Exactly solvable pieces for the spin-5/2 Heisenberg model on the pendant-spin fluorite net, J = (1, 1/3, 1/2)

Spins 5/2 sit on the infinite fluorite net with one extra site hanging from every site. Its 3D cell has six sites (A, B1, B2, C, D1, D2), and B1(−1,0,0) is B1 shifted by (−1,0,0) cells. Each cell's eleven bonds form three symmetry classes:
class 1, J₁ = 1: A–B1, A–B1(−1,0,0), A–B1(0,−1,0), A–B1(0,0,1), A–B2, A–B2(1,0,0), A–B2(0,1,0), A–B2(0,0,−1) (making a connected net)
class 2, J₂ = 1/3: A–C (to the pendant sites, making dimers)
class 3, J₃ = 1/2: B1–D2, B2–D1 (to the pendant sites, making dimers)
H = Σ J Sᵢ·Sⱼ counts each bond once, with ħ = 1. Bound the ground-state energy per site, e.

Decimal bounds are rounded outwards (lower ones down, upper ones up). Gaps and percentages come from the printed numbers.

Let cₖ be the mean of ⟨S·S⟩ over class k. The classes have 4/3, 1/6 and 1/3 bonds per site, so e = (4/3)c₁ + (1/18)c₂ + (1/6)c₃. An operator inequality on a small piece, averaged over its symmetry copies, constrains c₁, c₂ and c₃ in any state. Minimizing e under such constraints gives a lower bound. A piece's sites are numbered as listed, and a sum of spins shares its letter with its quantum number.

Single bonds allow −35/4 ≤ c₁, c₂, c₃ ≤ 25/4, so e ≥ −245/18, with the optimum c = (−35/4, −35/4, −35/4).

Stars.
(a) On the five-arm star {B1, A, D2, A(1,0,0), A(0,1,0), A(0,0,−1)}, K = S₂+…+S₆ and T = S₁+K give S₁·K = (1/2)T(T+1) − (1/2)K(K+1) − 35/8, with minimum −135/4 at (K, T) = (25/2, 10) (next −125/4 at (23/2, 9), then −115/4 at (21/2, 8)). Its bonds 1–2, 1–4, 1–5, 1–6 (class 1) and 1–3 (class 3) give 4c₁ + c₃ ≥ −135/4, which the last optimum's −175/4 violates.
(b) On the eight-arm star {A, B1, B2, B1(−1,0,0), B1(0,−1,0), B1(0,0,1), B2(1,0,0), B2(0,1,0), B2(0,0,−1)}, K = S₂+…+S₉ and T = S₁+K give S₁·K = (1/2)T(T+1) − (1/2)K(K+1) − 35/8, with minimum −105/2 at (K, T) = (20, 35/2) (next −50 at (19, 33/2), then −95/2 at (18, 31/2)). Its eight bonds of class 1 give 8c₁ ≥ −105/2, which the last optimum's −70 violates.
(c) On the nine-arm star {A, B1, B2, C, B1(−1,0,0), B1(0,−1,0), B1(0,0,1), B2(1,0,0), B2(0,1,0), B2(0,0,−1)}, K = S₂+…+S₁₀ and T = S₁+K give S₁·K = (1/2)T(T+1) − (1/2)K(K+1) − 35/8, with minimum −235/4 at (K, T) = (45/2, 20) (next −225/4 at (43/2, 19), then −215/4 at (41/2, 18)). Its bonds 1–2, 1–3, 1–5, 1–6, 1–7, 1–8, 1–9, 1–10 (class 1) and 1–4 (class 2) give 8c₁ + c₂ ≥ −235/4, which the last optimum's −315/4 violates.
By (a), (b) and (c), e = (1/6)(4c₁ + c₃) + (1/36)(8c₁) + (1/18)(8c₁ + c₂) ≥ −45/8 − 35/24 − 235/72 = −745/72, now at c = (−105/16, −25/4, −15/2).

Complete multipartite pieces.
(d) On the square {A, A(1,0,0), B1, B2(1,0,0)} (opposite corners first), K = S₁+S₂, L = S₃+S₄ and T = K+L give K·L = (1/2)T(T+1) − (1/2)L(L+1) − (1/2)K(K+1), with minimum −30 at (K, L, T) = (5, 5, 0) (next −29 at (5, 5, 1)). Its four bonds of class 1 give 4c₁ ≥ −30, which the last optimum's −105/4 satisfies.
They gain nothing, as c = (−105/16, −25/4, −15/2) still satisfies the one inequality kept for these pieces.

Trial states give upper bounds.
Put B1, B2 and C down and A, D1 and D2 up in every cell. Then 8 of 8, 1 of 1 and 2 of 2 bonds are antiparallel, so c = (−25/4, −25/4, −25/4) and e ≤ −175/18 < −9.7222.
On each antiparallel bond, with i up and j down, now apply exp(−2iθ SˣᵢSʸⱼ), and write s = sin θ, u = cos θ. These gates commute, and a partner of spin S shortens a site's mean spin by u^(2S). Summing 2S over a site's partners gives m = 45 (A), 25 (B1, B2) and 5 (C, D1, D2). With g = uᵐ⁻¹, a gated bond's ⟨S·S⟩ is multiplied by gᵢgⱼ + s(gᵢ + gⱼ):
  c₁ = −(25/4)u⁶⁸ − (25/4)su²⁴ − (25/4)su⁴⁴
  c₂ = −(25/4)u⁴⁸ − (25/4)su⁴ − (25/4)su⁴⁴
  c₃ = −(25/4)u²⁸ − (25/4)su⁴ − (25/4)su²⁴
At s = 0.03, c ≈ (−6.4309, −6.4874, −6.5444) and e ≤ −10.0256.

Each row keeps the pieces above it, except in the last column. Gaps run from the exact fractions above to the −10.0256 of the gated state, relative to its magnitude.
pieces added | inequalities kept for these pieces (the strongest for each left side) | e ≥ | gap | e ≥ from these and single bonds
single bonds | 6 | −13.6112 | 36% | −13.6112
stars | 9 | −10.3473 | 3.2% | −10.3473
complete multipartite pieces | 1 | −10.3473 | 3.2% | −11.9445
The last column also rests on:
  for complete multipartite pieces, e = (1/18)c₂ + (1/6)c₃ + (1/3)(4c₁) ≥ −35/72 − 35/24 − 10 = −215/18
Of the inequalities kept in all rows together, six aren't printed above, as no bound in the table needs them.

So −10.3473 ≤ e ≤ −10.0256. The gated state leaves slack 1.4820 in (a), 1.0528 in (b) and 0.8154 in (c). Multiplied by 1/6, 1/36 and 1/18, that is 77%, 9% and 14% of the gap of 0.3217. With e ≤ −10.0256, the inequalities above force −6.563 ≤ c₁ ≤ −6.060; c₂ ≤ −0.460; c₃ ≤ −5.570.

Varying J₃ alone needs no new inequality. The bound is then a broken line:
J₃ | optimal c | e ≥
0 to 2/3 | (−105/16, −25/4, −15/2) | −655/72 − (5/2)J₃
2/3 to 2 | (−25/4, −35/4, −35/4) | −635/72 − (35/12)J₃